The lowest π level of charges 4 and −1 at R = 0.74, by local energies

In atomic units and in the 3D continuum, one electron has h = −∇²/2 − 4/r₁ + 1/r₂, with the two centres fixed 0.74 apart. Bound its lowest energy E with angular momentum 1 about the axis.

Final and intermediate bounds are rounded outwards (lower ones down, upper ones up), with their coefficients and those of P rounded in the safe direction. Gaps come from the printed bounds.

1. One centre. Dropping 1/r₂ leaves an atom, whose lowest level here has n = 2: E ≥ −4²/8 = −2.

2. Separation. Put ξ = (r₁ + r₂)/0.74, η = (r₂ − r₁)/0.74, x = (1 − η)/2 and ψ = ρe^(iφ)·(ξ + c)^σ·e^(βη − pξ)P(x), with σ = 2.22/(2p) − 2. Then hψ/ψ + 2p²/0.74² = (GP/P − f)/(2r₁r₂), where y = 1/(ξ + c),
f = σ[2pc + σ + 3 − 2(p(c² − 1) + c(σ + 1))y + (σ − 1)(c² − 1)y²] and GP = x(1 − x)(4(p² − β²)P + 4βP′ − P″) + (1 − 2x)((4β − 3.7)P − 2P′).
By Barta's inequality, P > 0 and GP ≥ P·max f prove that h, at angular momentum 1, is at least −2p²/R², with R the distance between the centres. P comes from the power series, and a polynomial is nonnegative on [0, 1] if its coefficients' running sums are. Here ρ and φ are cylindrical coordinates.
At p = 0.61, σ = 2.22/1.22 − 2 ≈ −0.18033, and c = 0.7 gives f ≤ −0.662 + 0.095y − 0.108y² ≤ −0.641 for 0 < y ≤ 1/1.7.
With β = 0.8, P = 1 has GP + 0.641P = 0.141 − 0.0716x + 1.0716x², with running sums 0.141, 0.0694, 1.141.
So E ≥ −2·0.61²/0.74² = −3721/2738 ≥ −1.35903.
At p = 0.5871, σ = 2.22/1.1742 − 2 ≈ −0.10935, and c = 0.63 gives f ≤ −0.39698 + 0.04528y − 0.07316y² ≤ −0.38997 for 0 < y ≤ 1/1.63.
With β = 0.6, P = 1 − 0.456x has GP + 0.38997P = 0.00197 + 0.03531932x − 0.00201365184x² − 0.02793198816x³, with running sums 0.00197, 0.03728932, 0.03527566816, 0.00734368.
So E ≥ −2·0.5871²/0.74² ≥ −1.25890.
At p = 0.5863, σ = 2.22/1.1726 − 2 ≈ −0.10677, and c = 0.63 gives f ≤ −0.38778 + 0.04466y − 0.07126y² ≤ −0.38078 for 0 < y ≤ 1/1.63.
With β = 0.6, P = 1 − 0.4597x + 0.0026x² has GP + 0.38078P = 0.00018 − 0.000123806x + 0.039044015628x² − 0.035773771652x³ + 0.000169024024x⁴, with running sums 0.00018, 0.000056194, 0.039100209628, 0.003326437976, 0.003495462.
So E ≥ −2·0.5863²/0.74² ≥ −1.25548.

3. A trial state. Take ρe^(iφ)·e^(−0.61ξ)Y with Y = 1 + 0.9η + 0.34η². The volume element is (ξ² − η²)dξ dη. So for charges Z₁ and Z₂ and a decay rate w in ξ, ⟨h⟩ = 2⟨w²(ξ² − 1) + (1 − η²)Y′²/Y² − R(Z₁ + Z₂)ξ − R(Z₁ − Z₂)η⟩/(R²⟨ξ² − η²⟩), with separate averages over ξ and η. The prefactor is harmonic, so it only changes the weights. The weight (ξ² − 1)e^(−1.22ξ) on ξ > 1 gives ⟨ξ⟩ = 20371/6771 and ⟨ξ²⟩ ≈ 10.86415. Also
Y² = 1 + 1.8η + 1.49η² + 0.612η³ + 0.1156η⁴ and (1 − η²)Y′² = 0.81 + 1.224η − 0.3476η² − 1.224η³ − 0.4624η⁴.
The weight (1 − η²)Y² has mean 57221/65625 on |η| < 1, and gives ⟨η⟩ = 18045/57221, ⟨η²⟩ ≈ 0.2547724 and ⟨(1 − η²)Y′²/Y²⟩ = 30662/57221. So
⟨h⟩ ≈ 2(0.61²·9.86415 + 0.5358522 − 2.22·3.008566 − 3.7·0.3153563)/(0.74²(10.86415 − 0.2547724)), and ⟨h⟩ ≤ −1.25291.

Result: −1.25548 ≤ E ≤ −1.25291. Relative to the trial state's total binding, 1.25291, the gaps are 59.6% (one centre), 8.5% (P of degree 0), 0.48% (P of degree 1) and 0.21% (P of degree 2). Numerical separation gives −1.25380 (uncertified), 0.00168 above the lower bound and 0.00089 below the upper. At p = 0.5863, the best functions of ξ and η would have max f ≈ −0.381550 and min GP/P ≈ −0.376722 (uncertified), where the proof has −0.38078 for both.
With the centres' own energy −4/0.74, the total lies between −6.66089 and −6.65831, at least 4.65831 below the separated limit −2.

Second case. One electron has h = −∇²/2 − 4/r₁ + 1/r₂, with the two centres fixed 1.5 apart.

1. One centre. As in the last case.

2. Separation. Put ξ = (r₁ + r₂)/1.5, η = (r₂ − r₁)/1.5, x = (1 − η)/2 and ψ = ρe^(iφ)·(ξ + c)^σ·e^(βη − pξ)P(x), with σ = 4.5/(2p) − 2. Then hψ/ψ + 2p²/1.5² = (GP/P − f)/(2r₁r₂), where y = 1/(ξ + c),
f = σ[2pc + σ + 3 − 2(p(c² − 1) + c(σ + 1))y + (σ − 1)(c² − 1)y²] and GP = x(1 − x)(4(p² − β²)P + 4βP′ − P″) + (1 − 2x)((4β − 7.5)P − 2P′).
At p = 1.35, σ = 4.5/2.7 − 2 ≈ −0.33333, and c = 0.84 gives f ≤ −1.644 + 0.109y − 0.130y² ≤ −1.621 for 0 < y ≤ 1/1.84.
With β = 1.5, P = 1 has GP + 1.621P = 0.121 + 1.29x + 1.71x², with running sums 0.121, 1.411, 3.121.
So E ≥ −2·1.35²/1.5² = −1.62.
At p = 1.288, σ = 4.5/2.576 − 2 ≈ −0.25311, and c = 0.81 gives f ≤ −1.2233 + 0.0821y − 0.1090y² ≤ −1.2078 for 0 < y ≤ 1/1.81.
With β = 1.3, P = 1 − 0.55x has GP + 1.2078P = 0.0078 + 0.016486x + 0.5225472x² − 0.0683232x³, with running sums 0.0078, 0.024286, 0.5468332, 0.47851.
So E ≥ −2·1.288²/1.5² ≥ −1.47462.
At p = 1.2808, σ = 4.5/2.5616 − 2 ≈ −0.24329, and c = 0.81 gives f ≤ −1.17546 + 0.08392y − 0.10402y² ≤ −1.15853 for 0 < y ≤ 1/1.81.
With β = 1.3, P = 1 − 0.571x − 0.034x² has GP + 1.15853P = 0.00053 + 0.00437393x − 0.00080927376x² + 0.09076367872x³ − 0.00673898496x⁴, with running sums 0.00053, 0.00490393, 0.00409465624, 0.09485833496, 0.08811935.
So E ≥ −2·1.2808²/1.5² ≥ −1.45818.

3. A trial state. Take ρe^(iφ)·e^(−1.35ξ)Y with Y = 1 + 2η + 1.4η². The weight (ξ² − 1)e^(−2.7ξ) on ξ > 1 gives ⟨ξ⟩ = 613/333 and ⟨ξ²⟩ = 33511/8991. Also
Y² = 1 + 4η + 6.8η² + 5.6η³ + 1.96η⁴ and (1 − η²)Y′² = 4 + 11.2η + 3.84η² − 11.2η³ − 7.84η⁴.
The weight (1 − η²)Y² has mean 632/375 on |η| < 1, and gives ⟨η⟩ = 40/79, ⟨η²⟩ = 575/1659 and ⟨(1 − η²)Y′²/Y²⟩ = 128/79. So
⟨h⟩ ≈ 2(1.35²·2.727172 + 1.620253 − 4.5·1.840841 − 7.5·0.5063291)/(1.5²(3.727172 − 0.3465943)), and ⟨h⟩ ≤ −1.44373.

Result: −1.45818 ≤ E ≤ −1.44373. Relative to the trial state's total binding, 1.44373, the gaps are 38.5% (one centre), 12.2% (P of degree 0), 2.1% (P of degree 1) and 1.0% (P of degree 2). Numerical separation gives −1.45637 (uncertified). At p = 1.2808, the best functions of ξ and η would have max f ≈ −1.159125 and min GP/P ≈ −1.152390 (uncertified), where the proof has −1.15853 for both.
With the centres' own energy −4/1.5, the total lies between −4.12485 and −4.11039, at least 2.11039 below the separated limit −2.